The monomer–dimer gas on the bilayer kagome lattice with two types of bond

The infinite bilayer kagome lattice has sites A to F in each cell (r₁,r₂). With a bare letter meaning cell 0, the bonds of type 1 are the translates of A–C, A–C(−1,0), A–E, A–E(0,−1), B–D, B–D(−1,0), B–F, B–F(0,−1), C–E, C–E(1,−1), D–F and D–F(1,−1); those of type 2 are the translates of A–B, C–D and E–F. Dimers cover bonds, no two sharing a site, with activity 3z on type 1 and z on type 2, where z = 1. Bound the pressure p = lim (ln Z)/N per site.

Bounds are rounded outwards (lower ones down, upper ones up). Gaps and percentages come from the printed numbers.

By Heilmann–Lieb the matching polynomial's roots are real, with squares x ≤ 4×12 = 48, as a path continues along bonds of total weight at most 12. So p is the mean of g(x) = ½ ln(1 + x), whose derivatives alternate in sign. By Godsil, ⟨xᵏ⟩ counts closed walks of length 2k on the tree of self-avoiding paths, each outward step weighted by its activity over z.

From any site, the paths of 1, 2, … steps weigh 13, 132, 1236, 11772, 110916, and the closed walks of 2, 4, … steps 13, 13² + 4×3×10 + 12 = 301, 13³ + 2×13×132 + 4×3×10² + 12² + 1236 = 8209, then 242581 and 7523473.
With four rings of 3 bonds per cell, of total weight 108, the mean first departs from that on the tree of all non-reversing paths at k = 3: 8317 − 6×108/6 = 8209.

For k = 0, 1, …, the moments mₖ = ⟨xᵏ⟩ begin 1, 13, 301, 8209, 242581, 7523473, 241044985, 7905732421. The means of (48 − x)xᵏ begin 35, 323, 6239, 151451, 4120415, 120081719.

A Gauss, Radau or Lobatto rule replaces the spectrum by a few weighted nodes with the same moments up to order K, fixing none, one or both ends of x's range as nodes. The others are the roots of a polynomial that is orthogonal under the weight which vanishes at those ends. The rule integrates a Hermite interpolant of g, whose remainder has one sign, so rules with a node at 0 give lower bounds and the others upper bounds.
K = 1: Lobatto gives (35/48) g(0) + (13/48) g(48), so p ≥ 0.527.
   Gauss gives g(13), so p ≤ 1.320.
K = 2: Radau gives (132/301) g(0) + (169/301) g(301/13), so p ≥ 0.893.
   Radau gives 0.90273 g(323/35) + (132/1357) g(48) ≈ 1.050 + 0.189, so p ≤ 1.239.
K = 3: Lobatto gives (559/1468) g(0) + 0.5830 g(367/19) + (79/2180) g(48) ≈ 0 + 0.8778 + 0.0705, so p ≥ 0.948.
   Gauss, from the roots of 11x² − 358x + 1343, gives 0.6370 g(4.327) + 0.3630 g(28.22) ≈ 0.533 + 0.613, so p ≤ 1.146.
K = 4: Radau, from the roots of 1343x² − 56887x + 469100, gives 0.28525 g(0) + 0.46466 g(11.216) + 0.25009 g(31.14) ≈ 0 + 0.581 + 0.434, so p ≥ 1.015.
   Radau, from the roots of 9503x² − 273799x + 832796, gives 0.5786 g(3.456) + 0.4074 g(25.36) + 0.01396 g(48) ≈ 0.4323 + 0.6665 + 0.0272, so p ≤ 1.126.
K = 5: Lobatto, from the roots of 416398x² − 16082969x + 115410991, gives 0.2604 g(0) + 0.4405 g(9.525) + 0.2938 g(29.10) + 0.005338 g(48) ≈ 0 + 0.518 + 0.500 + 0.010, so p ≥ 1.028.
   Gauss, from the roots of 1239x³ − 64249x² + 815744x − 1436674, gives 0.45838 g(2.092) + 0.35996 g(16.83) + 0.18166 g(32.93) ≈ 0.259 + 0.519 + 0.320, so p ≤ 1.098.

Gaps are relative to the last row's midpoint, p ≈ 1.07, and K = 9 is skipped.
K | p ≥ | p ≤ | gap/p
6 | 1.048 | 1.091 | 4.0%
7 | 1.053 | 1.081 | 2.6%
8 | 1.060 | 1.078 | 1.7%
10 | 1.0651 | 1.0726 | 0.70%
11 | 1.0658 | 1.0708 | 0.47%
These rules and 11 exact moments took 0.4 s. The Mayer series begins 13/2 − 301/4 + 8209/6 − 242581/8 ≈ −29023, with growing terms. Over a range of z, K = 8 gives:
z | p ≥ | p ≤
1/4 | 0.59086 | 0.59183
1/2 | 0.8124 | 0.8176
1 | 1.060 | 1.078
2 | 1.326 | 1.368
4 | 1.602 | 1.680
10 | 1.975 | 2.115

The covered share of the sites is ρ = ⟨zx/(1 + zx)⟩. Its derivatives in x alternate too, and the rules without the top node are Padé approximants. These are the first few.
ρ ≤ 13z/(1 + 13z) ≤ 0.9286
ρ ≥ 169z/(13 + 301z) ≥ 0.5382
ρ ≤ (143z + 1343z²)/(11 + 358z + 1343z²) ≤ 0.8680
ρ ≥ (17459z + 335288z²)/(1343 + 56887z + 469100z²) ≥ 0.6689
ρ ≤ (16107z + 462298z² + 1436674z³)/(1239 + 64249z + 815744z² + 1436674z³) ≤ 0.8263
K = 11 gives 0.759 ≤ ρ ≤ 0.779. The Bethe approximation, which ignores rings, gives p ≈ 1.0761, and that lies 0.50% of p above the upper bound.